Ground-state bootstrap of coupled anharmonic modes

On the whole of ℝ², with ħ = 1, H = ½(p_x² + p_y²) + V and
  V = 0.5x² + 0.25x⁴ − y² + y⁴ − 0.25x³y − 0.5xy.
Bound the ground energy E₀ on both sides.

Bounds, including derived ones, are rounded outwards (lower ones down, upper ones up). Widths and growth factors come from the printed numbers, and keep two significant digits.

The ground state is invariant under (x, y) → (−x, −y). The partial derivatives of V are
  V_x = x³ − 0.75x²y + x − 0.5y
  V_y = −0.25x³ + 4y³ − 0.5x − 2y
Stationarity, ⟨[H, O]⟩ = 0, gives
  O = xp_x: ⟨p_x²⟩ = ⟨x⁴⟩ − 0.75⟨x³y⟩ + ⟨x²⟩ − 0.5⟨xy⟩
  O = yp_y: ⟨p_y²⟩ = −0.25⟨x³y⟩ + 4⟨y⁴⟩ − 0.5⟨xy⟩ − 2⟨y²⟩
  O = xp_y − yp_x: −0.25⟨x⁴⟩ − ⟨x³y⟩ + 0.75⟨x²y²⟩ + 4⟨xy³⟩ − 0.5⟨x²⟩ − 3⟨xy⟩ + 0.5⟨y²⟩ = 0
So E₀ = ⟨ε⟩, with ε = 0.75x⁴ − 0.75x³y + 3y⁴ + x² − xy − 2y².

Every state has ⟨O†O⟩ ≥ 0, and the ground state also has ⟨O†[H, O]⟩ ≥ 0, as O cannot lower its energy. For O = ∂_x + W, with a polynomial W, these are ⟨P⟩ ≥ 0 and ⟨N⟩ ≥ 0, where
  P = xV_x + W² − W_x, N = ½V_xx − 2WV_x + 0.5|∇W|², and likewise in the other variables.

From below:
  O = ∂_x + 1.1x − 0.3y: P₁ = x⁴ − 0.75x³y + 2.21x² − 1.16xy + 0.09y² − 1.1
  O = ∂_y − 0.3x + 0.8y: P₂ = −0.25x³y + 4y⁴ + 0.09x² − 0.98xy − 1.36y² − 0.8
  ε − 0.5P₁ − 0.5P₂ = 0.25x⁴ − 0.25x³y + y⁴ − 0.15x² + 0.07xy − 1.365y² + 0.95
This equals 0.4 + vᵀGv, where the positive pivots of G's Gaussian elimination show that it is a sum of squares:
  v = (y², xy, x², 1), G = [1, 0, −0.05, −0.6825; 0, 0.1, −0.125, 0.035; −0.05, −0.125, 0.25, −0.075; −0.6825, 0.035, −0.075, 0.55], pivots ≈ 1.0, 0.10, 0.091, 0.025
Hence E₀ ≥ 0.4.

From above:
  O = ∂_x + 1.6x − 0.1y: N₃ = −3.2x⁴ + 2.6x³y − 0.15x²y² − 1.7x² + 1.05xy − 0.1y² + 1.785
  O = ∂_y − 0.1x + 3.1y: N₄ = −0.05x⁴ + 1.55x³y + 0.8xy³ − 24.8y⁴ − 0.1x² + 2.7xy + 18.4y² + 3.81
  −ε − 0.36N₃ − 0.13N₄ = 0.4085x⁴ − 0.3875x³y + 0.054x²y² − 0.104xy³ + 0.224y⁴ − 0.375x² + 0.271xy − 0.356y² − 1.1379
This equals −1.43 + vᵀGv:
  v = (y², xy, x², 1), G = [0.224, −0.052, −0.04, −0.178; −0.052, 0.134, −0.19375, 0.1355; −0.04, −0.19375, 0.4085, −0.1875; −0.178, 0.1355, −0.1875, 0.2921], pivots ≈ 0.22, 0.12, 0.063, 0.016
Hence E₀ ≤ 1.43.

Give weight 1 to x and y and weight 2 to each momentum. Both conditions, for all O up to a total weight, and stationarity, for products of two such O, form a semidefinite program in the moments. Its least and greatest ⟨H⟩ bound E₀, and its duals are checked exactly. The width between the bounds is relative to the zero-point energy, E₀ − min V ≈ 1.25.

constraints | free moments | lower | upper | width | seconds
⟨V⟩ with position moments only | 8 | −0.3218 | none | — | 0.03
weight 2, without ⟨O†[H, O]⟩ ≥ 0 | 7 | 0.44 | none | — | 0.03
weight 2 (8 operators) | 7 | 0.44 | 1.38 | 0.75 | 0.05
weight 3 (16 operators) | 15 | 0.9183 | 1.03 | 0.089 | 0.08
weight 4 (30 operators) | 24 | 0.927970 | 0.9319 | 0.0031 | 0.2
weight 5 (50 operators) | 39 | 0.92803650 | 0.9280466 | 8.1×10⁻⁶ | 0.7
weight 6 (80 operators) | 55 | 0.92803688 | 0.92803696 | 6.4×10⁻⁸ | 3

Trial states give E₀ ≤ 0.959 (Hartree product) and E₀ ≤ 0.92803689 (44 oscillator states a variable). The bootstrap's upper bound passes the first at weight 4.

With constraints left out at weight 4, each bound's distance from the opposite end of the best interval, [0.92803688, 0.92803689], grows by the factor in brackets:

restriction | lower | upper
momenta appear in no product | 0.912 (×240) | 1.35 (×110)
no product of two momenta | 0.92737 (×10) | 0.9327 (×1.2)
no O above weight 2 mixes variables | 0.9265 (×23) | 0.942 (×3.6)
⟨O†O⟩ only without momenta | 0.66 (×4000) | 1.10 (×45)
⟨O†O⟩ only to weight 3 | 0.9201 (×120) | 0.986 (×15)

The same constraints bound other means. The further columns are uncertified.

mean of | certified at weight 4 | a loose optimum at weight 2, without ⟨O†[H, O]⟩ ≥ 0 | Hartree product state
x² | [0.38346, 0.38445] | 0.5096 | 0.35
y² | [0.3948, 0.4003] | 0.70 | 0.38
xy | [0.0823, 0.0844] | 0.20 | 0 within 10⁻⁴
x⁴ | [0.4164, 0.4184] | 0.3404 | 0.35
p_x² | [0.68739, 0.68784] | 0.55 | 0.71

The loose optimum has ⟨x⁴⟩/⟨x²⟩² = 1.31, while the true ratio is in [2.817, 2.846]. The covariance of x and y is in [0.0823, 0.0844], so they are correlated. O = 0.96x + y − 0.03x³ + 0.02x²y − 0.08xy² has zero mean, ⟨O[H, O]⟩ ≤ 0.9006 and ⟨O²⟩ ≥ 0.8513, so E₁ − E₀ ≤ 1.058 (diagonalization gives 1.033).